Bounds on the magnetization curve of the spin-1/2 Heisenberg antiferromagnet on the ruby lattice, J = (1, 1)

Spins 1/2 sit on the infinite ruby lattice (3.4.6.4). Its 2D cell has six sites (A1 to A6), and A4(0,1) is A4 shifted by (0,1) cells. Each cell's twelve bonds form two symmetry classes:
class 1, J₁ = 1: A1–A3, A1–A6, A2–A4, A2–A5, A3–A6, A4–A5 (making triangles)
class 2, J₂ = 1: A1–A2, A1–A4(0,1), A2–A3(−1,0), A3–A5(0,1), A4–A6(−1,0), A5–A6 (making hexagons)
H = Σ J Sᵢ·Sⱼ − h Σ Sᶻᵢ counts each bond once, with ħ = 1. Bound the ground-state energy per site e at every h ≥ 0, and the field h* at which all spins become polarized.

Decimal bounds and ranges are rounded outwards (lower ends down, upper ends up). Gaps come from the rounded bounds.

Let c₁, c₂ be the mean of ⟨S·S⟩ over each class, and m that of ⟨Sᶻ⟩. Then e = c₁ + c₂ − hm. A piece with total spin T has Tᶻ ≤ T, so any rising line under its levels, plotted against T, is an operator inequality in Tᶻ. Averaged over the piece's symmetry copies, it holds for these means in any state. S₁, S₂, … are a piece's spins as listed, and a sum of spins shares its letter with its quantum number.

The bond A1–A3 has levels −3/4, 1/4 at T = 0, 1, so c₁ ≥ max[−3/4, 2m − 3/4].
The bond A1–A2 likewise gives c₂ ≥ max[−3/4, 2m − 3/4].
(a) On the triangle {A1, A3, A6}, T = S₁+S₂+S₃ gives S₁·S₂ + S₁·S₃ + S₂·S₃ = (1/2)T(T+1) − 9/8. Its lowest level for each T is −3/4, 3/4 at T = 1/2, 3/2, and Tᶻ averages to 3m. So
  3c₁ ≥ max[−3/4, (9/2)m − 3/2].
(b) On the 5-site piece {A1, A2, A4(0,1), A3, A6}, K = S₄+S₅, L = S₂+S₃+K and T = S₁+L give 2S₁·L + S₄·S₅ = T(T+1) − L(L+1) + (1/2)K(K+1) − 3/2. Its lowest level for each T is −11/4, −11/4, 9/4 at T = 1/2, 3/2, 5/2, and Tᶻ averages to 5m. So
  5c₁ + 4c₂ ≥ max[−11/4, 25m − 41/4].

Minimizing e under these, with c₁ ≤ 1/4, c₂ ≤ 1/4 and |m| ≤ 1/2, gives a broken line:
h | optimal c₁, c₂ | optimal m | e ≥
0 to 2/5 | 1/20, −3/4 | 0 | −7/10
2/5 to 7/2 | −29/124, −49/124 | 11/62 | −39/62 − (11/62)h
above 7/2 | 1/4, 1/4 | 1/2 | 1/2 − (1/2)h
As e is concave in h, and its slope is at least −1/2, only the corners need proof, each by a positive combination of the inequalities:
  h = 0: e = (1/5)c₂ + (1/5)(5c₁ + 4c₂) ≥ −3/20 − 11/20 = −7/10
  h = 2/5: e = (1/5)(c₂ − 2m) + (1/5)(5c₁ + 4c₂) ≥ −3/20 − 11/20 = −7/10
  h = 7/2: e = (c₂ − 2m) + (1/2)(2c₁ − 3m) ≥ −3/4 − 1/2 = −5/4

Trial states give upper bounds. In the cone state the spins have azimuth 0° at A1, 180° at A2, 120° at A3, 300° at A4, 60° at A5, 240° at A6, advancing by 120° and 240° per cell along the axes, and one polar angle θ. So e ≤ −(3/8) sin²θ + (1/2) cos²θ − (1/2)h cos θ, which is least at cos θ = (2/7)h, up to 1.
State 1 has all spins up: c₁ = 1/4, c₂ = 1/4 and m = 1/2, so e ≤ 1/2 − (1/2)h.

The pieces are added one at a time below. Gaps are relative to 0.375, the size of the trial energy at h = 0. The last column is what the inequalities allow once e is at most the trial energy, before that is rounded.
h | e ≥ from bonds | with (a) | with (b) | e ≤ | gap | m over its saturated value
0 | −1.500 | −1.000 | −0.700 | −0.375 (cone) | 87% | ≤ 0.50
0.5 | −1.500 | −1.000 | −0.718 | −0.392 (cone) | 87% | ≤ 0.58
1 | −1.500 | −1.000 | −0.807 | −0.446 (cone) | 96% | ≤ 0.65
1.5 | −1.500 | −1.000 | −0.896 | −0.535 (cone) | 96% | ≤ 0.72
2 | −1.500 | −1.000 | −0.984 | −0.660 (cone) | 86% | ≤ 0.79
2.5 | −1.500 | −1.084 | −1.073 | −0.821 (cone) | 67% | 0.11 to 0.86
3 | −1.500 | −1.167 | −1.162 | −1.017 (cone) | 39% | 0.24 to 0.93

Above h = 7/2 the lower bound equals the polarized state's energy, so h* ≤ 7/2 = 3.5. The cone is lower than that state up to h = 7/2. So h* = 7/2 exactly.